Hydrogen in a hard sphere with an axial octupole and a magnetic field

In atomic units and without spin, H = ½(p + A)² − 1/r + 4(2z³ − 3x²z − 3y²z), with A = 4(−y, x, 0), in the continuum ball r < 1, with ψ = 0 at its wall. Enclose E, the lowest level with L_z = 0. Levels are counted within that sector.

Bounds are rounded outwards (lower ones and floors down, upper ones up). Gaps come from the printed numbers.

Split off U = 4(2z³ − 3x²z − 3y²z) + 8(x² + y²), which is at least −8 in the ball. The rest, including 4L_z, separates, and local energies bound its first levels:
level | orbital | at least | with U = −8
1 | 1s | 2.37 | −5.63
2 | 2p | 8.22 | 0.22
3 | 3d | 14.96 | 6.96
4 | 2s | 16.57 | 8.57
5 | 4f | 22.89 | 14.89

Try f = (1 − r)Y(0, 0), where Y(ℓ, m) are normalized spherical harmonics with Condon–Shortley signs.
  (2z³ − 3x²z − 3y²z)Y(0, 0) = r³[(2√7/7)Y(3, 0)], and ⟨r³⟩ = 5/28.
  (x² + y²)Y(0, 0) = r²[(2/3)Y(0, 0) − (2√5/15)Y(2, 0)], and ⟨r²⟩ = 2/7.
With ⟨½p²⟩ = 5 and ⟨1/r⟩ = 5/2, E ≤ 5 − 2.5 + 32/21 ≤ 4.03, and the variance is 9.093. Temple's bound E ≥ ⟨H⟩ − variance/(ρ − ⟨H⟩) needs a floor ρ under level 2 but above ⟨H⟩, and 0.22 is too low.

To raise it, replace U by sU − 8(1 − s), so that every level rises with s. A floor ρ for one level then stays valid at larger s. There, each negative root of (H − ρ)v = μ(H − ρ)²v in a basis gives a floor ρ + 1/μ for one of the levels below (Lehmann). With 105 polynomials, and each s chosen beforehand from their Ritz values:
s | floor used | new floors, from level 1 | seconds, given the matrices
0.6 | 14.89 for level 5 | −0.06, 5.66, 12.60, 14.50 | 0.004
0.75 | 14.50 for level 4 | 1.31, 7.00, 13.96 | 0.003
1 | 13.96 for level 3 | 3.60, 9.21 | 0.003
With ρ = 9.21 as the floor for level 2, the single function f gives about 4.024 − 9.093/5.186, so E ≥ 2.2. Three orthogonal functions, each normalized, do better:
function | row of H | row of H² | coefficient
(1 − r)Y(0, 0) | 4.024, 2.331, −0.823 | 25.284, 70.925, −20.560 | 30
(1 − r)(r − 1/2)Y(0, 0) | 2.331, 19.278, −0.871 | 70.925, 530.583, −41.246 | −4
r²(1 − r)Y(2, 0) | −0.823, −0.871, 18.439 | −20.560, −41.246, 490.548 | 1
That mixture has ⟨H⟩ ≈ 3346.635/917 ≈ 3.650, ⟨H²⟩ ≈ 13809.844/917 ≈ 15.060 and variance 1.74, so 3.33 ≤ E ≤ 3.65.

Lehmann's lower bound is Temple's for the best mixture. Here it and Ritz's upper bound use polynomials in r, x, y and z that vanish at the wall, and Δ ≈ 5.61 is the distance to level 2.
degree | functions | Lehmann from 9.21 | Ritz | gap/Δ | seconds, given the matrices
1 | 1 | 2.2 | 4.1 | 0.34 | 0.003
2 | 3 | 3.32 | 3.68 | 0.064 | 0.003
3 | 6 | 3.47 | 3.64 | 0.030 | 0.003
4 | 10 | 3.589 | 3.611 | 0.0039 | 0.003
5 | 15 | 3.6060 | 3.6081 | 3.7e-4 | 0.003
7 | 28 | 3.60762 | 3.60775 | 2.3e-5 | 0.003
9 | 45 | 3.6077347 | 3.6077366 | 3.4e-7 | 0.004
The first floor, 0.22, is below E itself.

The best function has ⟨2z³ − 3x²z − 3y²z⟩ ≈ −0.00964 (f has 0) and ⟨x² + y²⟩ ≈ 0.146 (f has 0.190), and its largest weights are 0.9959 on Y(0, 0), 0.0030 on Y(2, 0), 8.9e-4 on Y(3, 0), 1.3e-4 on Y(1, 0) and 7.6e-6 on Y(4, 0) (uncertified).

Scaling the applied fields:
factor | steps in s | level 2's floor before | after | lower | upper
0.1 | 1 | 7.42 | 8.23 | 2.3872 | 2.3873
0.3 | 1 | 5.82 | 8.31 | 2.4928 | 2.4929
0.7 | 1 | 2.62 | 8.72 | 3.0015 | 3.0016
1 | 3 | 0.22 | 9.21 | 3.6077 | 3.6078
1.3 | 3 | −2.18 | 9.83 | 4.3616 | 4.3617